Lower bounds from smaller clusters, for charges (−1, −2, −3, +6) of masses (10, 10, 3, 1)

Four point charges move in continuous three-dimensional space, with H = Σ pᵢ²/2mᵢ + Σᵢ<ⱼ qᵢqⱼ/rᵢⱼ and ħ = 1. Particles 1 to 4 have charges −1, −2, −3, +6 and masses 10, 10, 3, 1. E is the bottom of the spectrum, at zero total momentum. Labels such as 14 name groups of particles. Bound E by splitting H.

Bounds are rounded outwards (lower ones down, upper ones up). Gaps, and percentages of them, come from the printed numbers.

If H is split into pieces, E is at least the sum of their ground energies. An attraction −g/r with kinetic energy νk²/2, where the momentum k is conjugate to the separation, has the ground energy −g²/(2ν). An isolated pair has ν = 1/mᵢ + 1/mⱼ:
attracting pairs | g | ν | energy alone
14 | 6 | 1.1 | −16.36
24 | 12 | 1.1 | −65.45
34 | 18 | 4/3 | −121.5

Drop the repulsions (12, 13, 23) and divide each particle's kinetic energy equally among its attractions. Rounded down, the pairs get ν₁₄ = ν₂₄ = 13/30; ν₃₄ = 2/3, so E ≥ −½[36/(13/30) + 144/(13/30) + 324/(2/3)] ≥ −450.70. Better, particle 4 gives 0.16 to 14, 0.41 to 24 and 0.43 to 34. Then ν₁₄ = 0.26; ν₂₄ = 0.51; ν₃₄ = 0.7633, and E ≥ −½[36/0.26 + 144/0.51 + 324/0.7633] ≥ −422.65.

At zero total momentum p₁ can be eliminated, and any combination Σcₙpₙ with cⱼ − cᵢ = 1 (and c₁ = 0) is conjugate to the separation of i and j. A semidefinite program picks
k₁₄ = 0.54p₂ + 0.64p₃ + p₄, ν₁₄ = 0.439
k₂₄ = −0.31p₂ + 0.17p₃ + 0.69p₄, ν₂₄ = 0.718
k₃₄ = 0.03p₂ − 0.46p₃ + 0.54p₄, ν₃₄ = 1.079
To three decimals, Σνk² is 0.198p₂² + 0.429p₃² + 1.095p₄² + 0.198p₂·p₃ + 0.202p₂·p₄ + 0.194p₃·p₄, and twice the kinetic energy is 0.2p₂² + 0.433p₃² + 1.1p₄² + 0.2p₂·p₃ + 0.2p₂·p₄ + 0.2p₃·p₄. Unrounded, the latter minus the former is positive semidefinite. So E ≥ −½[36/0.439 + 144/0.718 + 324/1.079] ≥ −291.42.

A triple can also keep part of a repulsion. Each takes a positive part of the kinetic form, which fixes its three ν (rounded here, with their shares of the isolated values; the rest of each is spent in triples that lack that pair). Its energy is at least inf (hφ)/φ for its Hamiltonian h and any φ > 0 (Barta). Here log φ is a polynomial of 255 terms in compactified distances, and Bernstein expansions verify the infimum. With optimized shares:
124: potential −2.88/r₁₄ − 2.4/r₂₄ + 2/r₁₂, with ν₁₄ = 0.3411 (31%), ν₂₄ = 0.2079 (19%), ν₁₂ = 0.0613 (31%). Its pair 24 alone would have −13.85, and the triple is above −17.694.
134: potential −3.12/r₁₄ − 5.04/r₃₄ + 3/r₁₃, with ν₁₄ = 0.2826 (26%), ν₃₄ = 0.3624 (27%), ν₁₃ = 0.0733 (17%). Its pair 34 alone would have −35.05, and the triple is above −36.052.
234: potential −9.6/r₂₄ − 12.96/r₃₄ + 6/r₂₃, with ν₂₄ = 0.8151 (74%), ν₃₄ = 0.9491 (71%), ν₂₃ = 0.2273 (52%). Its pair 34 alone would have −88.48, and the triple is above −114.569.
So E ≥ −17.694 − 36.052 − 114.569 ≥ −168.32.

From above, 200 correlated Gaussians give E ≤ −163.57, in ball arithmetic. Relative to that energy:
pieces | E ≥ | gap | seconds
pairs, equal shares | −450.70 | 176% | –
pairs, tuned shares | −422.65 | 158% | –
pairs, mixed momenta | −291.42 | 78% | 0.04
triples | −168.32 | 2.9% | 100
Thus −168.32 ≤ E ≤ −163.57, from the row for triples. Triples close 96% of the gap that pairs leave.

The rest is uncertified. The triples' own trial energies add up to −167.73, so up to about 12% of their gap comes from bounding them, and the rest from the splitting. With the repulsions dropped, the best triples would give about −280. In the Gaussian state the repulsion is 9.22 (12), 13.7 (13) and 51.8 (23), or 58% of the pairs' gap of 127.85. Each triple's mean in that state exceeds its bound. The last column is the loss, relative to |E|, of the best splitting without that triple and its copies.
triple | mean | excess, over all copies | loss without it
124 | −16.139 | 1.555 | 8.7%
134 | −34.123 | 1.929 | 13%
234 | −113.311 | 1.258 | 43%

The relaxations' optimal ⟨1/r⟩, beside the Gaussian state's:
pairs | coupling | pairs' optimum | triples' optimum | Gaussians
12 | +2 | dropped | 5.3 | 4.61
13 | +3 | dropped | 5.2 | 4.56
14 | −6 | 13.7 | 6.7 | 4.88
23 | +6 | dropped | 8.3 | 8.63
24 | −12 | 16.7 | 11 | 11.0
34 | −18 | 16.7 | 13 | 13.4